A lower bound from overlapping impurity models for a 13-site piece of the square lattice in the attractive Hubbard model

The sites, with one orbital each, lie on a square grid:

     1
 2   3   4   5
 6   7   8   9  10  11
                12  13

The 16 nearest-neighbour bonds are 2–3–4–5, 6–7–8–9–10–11, 12–13, 1–3, 2–6, 3–7, 4–8, 5–9, 10–12 and 11–13. The Hamiltonian is H = −Σ tᵢⱼhᵢⱼ + U Σ nᵢ↑nᵢ↓, where hᵢⱼ = Σσ (c†ᵢσ cⱼσ + h.c.) hops along a bond. The hopping tᵢⱼ is −0.2 on the diagonals 1–2, 1–4, 2–7, 3–6, 3–8, 4–7, 4–9, 5–8, 5–10, 9–12, 10–13 and 11–12, and 1 on the other bonds, with U = −3.

We bound E₀, the lowest energy of this finite lattice model with 12 electrons, by writing H as small impurity models plus free electrons.

Bounds are rounded outwards (lower ones down, upper ones up, after a tiny safety margin that can shift even round values). Gaps and their percentages come from the printed numbers.

The one-electron levels are −2.366, −1.935, −1.537, −1.084, −0.662, −0.617, −0.201, 0.003, 0.399, 0.757, 1.699, 2.430 and 3.113, so 12 free electrons close a shell below a gap of 0.416. The best determinant found gives −26.322 and a matrix-product state of bond dimension 320 gives E₀ ≤ −27.311. The difference, 0.989, serves as the correlation energy.

Let P be the spin-summed density matrix of free electrons at a temperature τ. For τ = 0.7, the best of seven tried for single sites, the chemical potential is −0.34 and the occupations, each rounded from its full value, are 1.90, 1.81, 1.69, 1.49, 1.23, 1.20, 0.90, 0.76, 0.52, 0.35, 0.10, 0.04 and 0.01. In P, site i is tied to just one other orbital, its bath fᵢ ∝ Σ Pᵢⱼcⱼ over j ≠ i. Since −3n↑n↓ = −1.5(n − 1)² − 1.5(n − 1), we take from H, for each site, the two-orbital piece −1.5(nᵢ − 1)² − vΣσ(c†ᵢσfᵢσ + h.c.) + a(nᵢ − 1) + b(Σσ f†ᵢσfᵢσ − 1), with fᵢ normalized. What remains has no interaction, and the lowest energies of all the parts add up to a lower bound, although the fᵢ overlap. A piece's lowest energy is taken over all electron numbers. Below, fᵢ is row i of 100P, rounded and without its smallest entries; v, a and b are tuned; and the slack is the piece's mean in the trial state less its bound.

site | fᵢ ∝ | v | a | b | energy ≥ | slack
1 | 47c₃ − 10c₆ + 8c₇ − 8c₈ − 6c₂ − 6c₄ − 4c₅ | 0.4 | 0.29 | 0.12 | −1.9101 | 0.078
2 | 46c₆ + 38c₃ − 11c₈ − 6c₁ + 5c₄ + 2c₁₀ | 0.44 | 0.21 | 0.2 | −1.9101 | 0.119
3 | 47c₁ + 38c₂ + 37c₄ + 31c₇ − 9c₉ + 4c₅ − 2c₈ | 0.63 | 0 | 0.09 | −2.2248 | 0.133
4 | 43c₅ + 37c₃ + 35c₈ − 11c₆ − 8c₁₀ − 6c₁ + 5c₂ − 2c₇ + 2c₁₃ | 0.51 | 0.13 | 0.15 | −2.0167 | 0.138
5 | 43c₄ + 41c₉ − 11c₇ − 5c₁₀ − 5c₁₂ − 4c₁ + 4c₃ − 3c₁₁ − 2c₆ | 0.43 | 0.16 | 0.15 | −1.8914 | 0.114
6 | 46c₂ + 43c₇ − 11c₄ − 10c₁ + 4c₈ − 2c₅ | 0.48 | 0.22 | 0.21 | −1.9685 | 0.113
7 | 43c₆ + 42c₈ + 31c₃ − 11c₅ + 8c₁ + 4c₉ − 2c₄ − 2c₁₀ | 0.49 | 0.13 | 0.13 | −1.9841 | 0.138
8 | 42c₇ + 39c₉ + 35c₄ − 11c₂ − 8c₁ + 4c₆ + 4c₁₀ − 3c₁₁ − 3c₁₂ − 2c₃ | 0.54 | 0.2 | 0.19 | −2.0651 | 0.145
9 | 43c₁₀ + 41c₅ + 39c₈ − 9c₃ − 9c₁₃ + 5c₁₁ − 5c₁₂ + 4c₇ | 0.57 | 0.15 | 0.16 | −2.1148 | 0.132
10 | 43c₉ + 40c₁₁ + 39c₁₂ − 8c₄ − 5c₅ + 4c₈ + 2c₂ − 2c₇ | 0.51 | 0.18 | 0.19 | −2.0163 | 0.143
11 | 44c₁₃ + 40c₁₀ + 5c₉ − 3c₅ − 3c₈ | 0.47 | 0.26 | 0.2 | −1.9601 | 0.063
12 | 44c₁₃ + 39c₁₀ − 5c₅ − 5c₉ − 3c₈ | 0.42 | 0.2 | 0.19 | −1.8901 | 0.084
13 | 44c₁₁ + 44c₁₂ − 9c₉ + 2c₄ | 0.43 | 0.2 | 0.2 | −1.9001 | 0.109

The 13 pieces add up to at least −25.8522. H's one-body matrix less theirs has eigenvalues e = −1.3696, −1.1796, −0.8091, −0.5213, −0.4421, −0.4375, −0.4360, −0.4348, −0.4170, −0.4132, 0.0635, 0.5820 and 1.3048, and the remainder is Σ e(n − 1) over those orbitals, plus (U/2)(12 − 13) = 1.5. With 12 electrons Σ e(n − 1) is at least −5.009, so E₀ ≥ 1.5 − 5.009 − 25.8522 = −29.3612. The 13 pieces' slacks add up to 1.509, which is 74% of the 2.0502 between this and the upper bound. The pieces take so much hopping that the gap at the Fermi level shrinks from 0.416 to almost nothing in the remainder.

With P unrounded, τ sets how far the baths reach. A piece can also be a bond with its baths (orthogonalized to it and each other), any one-body terms and tuned shares of U. Each bound is found and verified in about 0.3 s for sites and 2.1 s for bonds, and gaps are shares of the correlation energy.

τ | neighbours' share of Σ Pᵢⱼ², i ≠ j | E₀ ≥ from 13 sites | gap | E₀ ≥ from 16 bonds | gap
0.1 | 78% | −30.357 | 308% | −28.823 | 153%
0.2 | 84% | −29.923 | 264% | −28.636 | 134%
0.3 | 88% | −29.647 | 236% | −28.449 | 115%
0.5 | 93% | −29.371 | 208% | −28.191 | 89%
0.7 | 96% | −29.291 | 200% | −28.088 | 79%
1 | 97% | −29.310 | 202% | −28.036 | 73%
2 | 98% | −29.475 | 219% | −28.144 | 84%

Without baths, the bounds and gaps are −34.403 (717%) for sites, −32.328 (507%) for bonds, −30.639 (337%) for triples and −28.993 (170%) for connected sets of four. At best, −28.036 ≤ E₀ ≤ −27.311. At other U, the best of those temperatures give:

U | best determinant | E₀ ≤ | τ | E₀ ≥ from sites | gap | τ | E₀ ≥ from bonds | gap
−0.5 | −17.845 | −17.904 | 0.1 | −18.102 | 336% | 0.1 | −17.975 | 120%
−1 | −19.297 | −19.534 | 0.2 | −20.155 | 262% | 0.1 | −19.765 | 97%
−2 | −22.385 | −23.175 | 0.5 | −24.604 | 181% | 0.7 | −23.727 | 70%
−4 | −30.836 | −31.888 | 1 | −34.122 | 212% | 1 | −32.709 | 78%
−8 | −51.818 | −52.770 | 2 | −54.886 | 222% | 2 | −53.409 | 67%